Diffusion coefficient of an exclusion process with neighbour-dependent hopping

Each site of an infinite chain is empty (0) or holds a particle (1). Strings of adjacent sites change at these rates:
0100 ⇌ 0010: 10 both ways
0101 ⇌ 0011: 10 both ways
1100 ⇌ 1010: 10 both ways
1101 ⇌ 1011: 1 both ways
In equilibrium the sites are independent, and 0, 1 have probabilities 1/4, 3/4. Particles are conserved, so there is no gap: if nothing else is conserved, hydrodynamics predicts that a wave of small wave number k relaxes at the rate Dk². Bound the Green–Kubo coefficient D.

Bounds are rounded outwards (lower ones down, upper ones up). Percentages come from the printed bounds, and the one after “at least” is rounded down.

The density is 3/4, and the particle number's variance per site is χ = 3/16. By the Varadhan–Spohn formula, Dχ is the infimum of ΣPc(d + δG)². The sum is over the forward moves, of probability P, rate c and particle displacement d, and δG is the change in any weighted count G of local patterns. G = 0 gives Dχ ≤ (3/256)(10) + (9/256)(10) + (9/256)(10) + (27/256) = 237/256, so D ≤ 79/16.

Upper bounds. Let N count a pattern, with * for any site. Scaling one count optimally removes b²/A, where b = ΣPc·d·δG and A = ΣPc·δG². For G = N(1*11) − N(11*1), the flux Pc, in units of 1/65536, splits by (d, δG) as (1, −1): 18900, (1, 0): 33105, (1, 1): 6210, (1, 2): 2457. The distinct gains from a pattern of up to 4 sites that contains no 0, alone or less its mirror image:
G | b | A | D ≤
N(1*11) | −243/4096 | 2727/8192 | 4.882
N(1*11) − N(11*1) | −243/2048 | 0.5331 | 4.797

Lower bounds. Take other reversible rates a, of either sign, on the same moves, such that forward minus backward rates in a window equal h(window less its last site) − h(window less its first). Then ΣPa·δG = 0 for every G, and Cauchy–Schwarz gives Dχ ≥ (ΣPad)²/Σ(Pa²/c).
With each rule padded to 4 sites, take a = 15 for 0100→0010, 8 for 0101→0011, 8 for 1100→1010, 1 for 1101→1011. Then h = 15[*1*] − 7[*11] + 7[1*1] − 7[11*], where brackets test a pattern. So Dχ ≥ (27/32)²/(2097/2560), and D ≥ 4.635.
With each rule padded to 6 sites, take a = 11 for 001000→000100, 13 for 001001→000101, 13 for 101000→100100, 15 for 101001→100101, 7 for 001010→000110, 7 for 001011→000111, 9 for 101010→100110, 9 for 101011→100111, 7 for 011000→010100, 9 for 011001→010101, 7 for 111000→110100, 9 for 111001→110101, 1 for 011010→010110, 1 for 011011→010111, 1 for 111010→110110, 1 for 111011→110111. Then h = 11[**1**] + 2[**1*1] − 4[**11*] − 2[**111] − 2[*1**1] + 6[*1*1*] + 2[*1*11] − 4[*11**] − 2[*111*] − 2[1**1*] + 2[1*1**] + 2[11*1*] − 2[111**]. So Dχ ≥ (111/128)²/(4353/5120), and D ≥ 4.717.

Optimizing over all patterns, or all such rates, within a window:
sites | independent choices of a | D ≥ | D ≤ | seconds
2 | – | – | 4.938 | <0.01
3 | – | – | 4.938 | <0.01
4 | 2 | 4.635 | 4.7967 | <0.01
5 | – | – | 4.7939 | 0.01
6 | 4 | 4.724 | 4.79274 | 0.03
7 | – | – | 4.79262 | 0.2
8 | 10 | 4.7889 | 4.79258 | 0.7
10 | 32 | 4.79195 | – | 2

So 4.79195 ≤ D ≤ 4.79258, a width of 0.013% of the upper bound. The uncorrelated estimate G = 0 is too high by at least 3.0%. With the same rates at other densities (a on 8 sites, G on 7):
density | bound from G = 0 | D ≥ | D ≤
1/4 | 9.438 | 9.254 | 9.267
1/2 | 7.750 | 7.460 | 7.475
9/10 | 2.710 | 2.677 | 2.678
27/28 | 1.632 | 1.626 | 1.627